An angle-dependent inverse-square term in two dimensions

(a) In polar coordinates in two dimensions, let K = −∇² − 1/r + V(θ)/r² with V = 1 − (1/20) cos θ (ħ²/2m = 1). Decide whether K is bounded below among states odd in θ, and if so enclose its lowest energy E₀ there.
(b) As in (a), with V = 1 − (1/2) cos θ.
(c) As in (a), with V = 1 − 2 cos θ.

Bounds are rounded outwards (lower ones down, upper ones up). Gaps and percentages come from the rounded numbers as printed.

(a) Let Λ be the lowest level among states odd in θ of the angular operator H = −d²/dθ² + V. The radial problem has Λ/r², so by Hardy's inequality K is bounded below in this sector if Λ > 0, and not if Λ < 0. Writing ψ = f(θ) sin θ turns H into −Δ + V on f, where Δf = f″ + 2f′ cot θ, with weight sin²θ, and V gains the constant 1. With c = cos θ ∈ [−1, 1] and the constant 1 included, V = 2 − c/20.

For real W(θ), integrating ‖f′ + Wf‖² by parts gives H = A†A + U, with A = d/dθ + W and U = V + div W − W², where div W = W′ + 2W cot θ. As A†A ≥ 0, Λ ≥ inf U, and a number lies under U if the difference can be written with no negative term. With W = a sin θ, U = a²c² + (3a − 1/20)c + 2 − a², and inf U is largest near a = 0.0167. For W = (1/60) sin θ,
  div W = c/20 and W² = 1/3600 − c²/3600
  U = c²/3600 + 7199/3600
  U − 3999/2000 = c²/3600 + 1/4500 ≥ 0
so Λ ≥ 3999/2000 = 1.9995.

Take f = 1 + c/40, so that f′ = −(1/40) sin θ. Averaging over the normalized measure, ⟨cⁿ⁺²⟩/⟨cⁿ⟩ = (n + 1)/(n + 4) and odd moments vanish, so ⟨c²⟩ = 1/4. Then
  norm = ⟨c²/1600 + c/20 + 1⟩ = 1/6400 + 1 = 6401/6400
  kinetic = ⟨−c²/1600 + 1/1600⟩ = −1/6400 + 1/1600 = 3/6400
  potential = ⟨−c³/32000 − c²/800 + c/20 + 2⟩ = −1/3200 + 2 = 6399/3200
and Λ ≤ (3/6400 + 6399/3200)/(6401/6400) = 12801/6401 < 1.9998438.

So K is bounded below in this sector. Its Friedrichs extension has E₀ = −1/(1 + 2√Λ)², which increases with Λ: E₀ ≥ −1/(1 + 2√(3999/2000))² > −0.0682401 and E₀ ≤ −1/(1 + 2√(12801/6401))² < −0.0682314.

So −0.0682401 ≤ E₀ ≤ −0.0682314, a gap of 0.013% of the binding energy. Numerically (uncertified) E₀ ≈ −0.06823272. On the same scale the lower bound misses it by 0.011%, and the upper by 0.0019%.

(b) With c = cos θ ∈ [−1, 1] and the constant 1 included, V = 2 − c/2.

With W = a sin θ, U = a²c² + (3a − 1/2)c + 2 − a², and inf U is largest near a = 0.165. For W = (1/6) sin θ,
  div W = c/2 and W² = 1/36 − c²/36
  U = c²/36 + 71/36
  U − 71/36 = c²/36 ≥ 0
so Λ ≥ 71/36 > 1.972222.

Take f = 1 + c/6, so that f′ = −(1/6) sin θ. Averaging over the normalized measure, ⟨cⁿ⁺²⟩/⟨cⁿ⟩ = (n + 1)/(n + 4) and odd moments vanish, so ⟨c²⟩ = 1/4. Then
  norm = ⟨c²/36 + c/3 + 1⟩ = 1/144 + 1 = 145/144
  kinetic = ⟨−c²/36 + 1/36⟩ = −1/144 + 1/36 = 1/48
  potential = ⟨−c³/72 − c²/9 + c/6 + 2⟩ = −1/36 + 2 = 71/36
and Λ ≤ (1/48 + 71/36)/(145/144) = 287/145 < 1.979311.

So K is bounded below in this sector. Its Friedrichs extension has E₀ = −1/(1 + 2√Λ)², which increases with Λ: E₀ ≥ −1/(1 + 2√(71/36))² = −1/(1 + √71/3)² > −0.068936 and E₀ ≤ −1/(1 + 2√(287/145))² < −0.068753.

So −0.068936 ≤ E₀ ≤ −0.068753, a gap of 0.27% of the binding energy. Numerically (uncertified) E₀ ≈ −0.0687547. On the same scale the lower bound misses it by 0.26%, and the upper by 0.0025%.

(c) With c = cos θ ∈ [−1, 1] and the constant 1 included, V = 2 − 2c.

With W = (bc + a) sin θ, U = b²c⁴ + 2abc³ + (a² − b² + 4b)c² + (−2ab + 3a − 2)c − a² − b + 2, and inf U is largest near a = 0.632 and b = −0.0738. For W = (19/30 − 11c/150) sin θ,
  div W = −22c²/75 + 19c/10 + 11/150 and W² = −121c⁴/22500 + 209c³/2250 − 742c²/1875 − 209c/2250 + 361/900
  U = 121c⁴/22500 − 209c³/2250 + 64c²/625 − 8c/1125 + 301/180
  U − 167/100 = (32/5625)(c − 5/8)² + c²(1 − c)(1969/22500 − 121c/22500) + 23c²/2500 ≥ 0
so Λ ≥ 167/100 = 1.67.

Take f = 1 + 2c/3 + c²/6, so that f′ = (−c/3 − 2/3) sin θ. Averaging over the normalized measure, ⟨cⁿ⁺²⟩/⟨cⁿ⟩ = (n + 1)/(n + 4) and odd moments vanish, so ⟨c²⟩ = 1/4 and ⟨c⁴⟩ = 1/8. Then
  norm = ⟨c⁴/36 + 2c³/9 + 7c²/9 + 4c/3 + 1⟩ = 1/288 + 7/36 + 1 = 115/96
  kinetic = ⟨−c⁴/9 − 4c³/9 − c²/3 + 4c/9 + 4/9⟩ = −1/72 − 1/12 + 4/9 = 25/72
  potential = ⟨−c⁵/18 − 7c⁴/18 − 10c³/9 − 10c²/9 + 2c/3 + 2⟩ = −7/144 − 5/18 + 2 = 241/144
and Λ ≤ (25/72 + 241/144)/(115/96) = 194/115 < 1.686957.

So K is bounded below in this sector. Its Friedrichs extension has E₀ = −1/(1 + 2√Λ)², which increases with Λ: E₀ ≥ −1/(1 + 2√(167/100))² = −1/(1 + √167/5)² > −0.077827 and E₀ ≤ −1/(1 + 2√(194/115))² < −0.077260.

So −0.077827 ≤ E₀ ≤ −0.077260, a gap of 0.73% of the binding energy. Numerically (uncertified) E₀ ≈ −0.0772688. On the same scale the lower bound misses it by 0.72%, and the upper by 0.011%.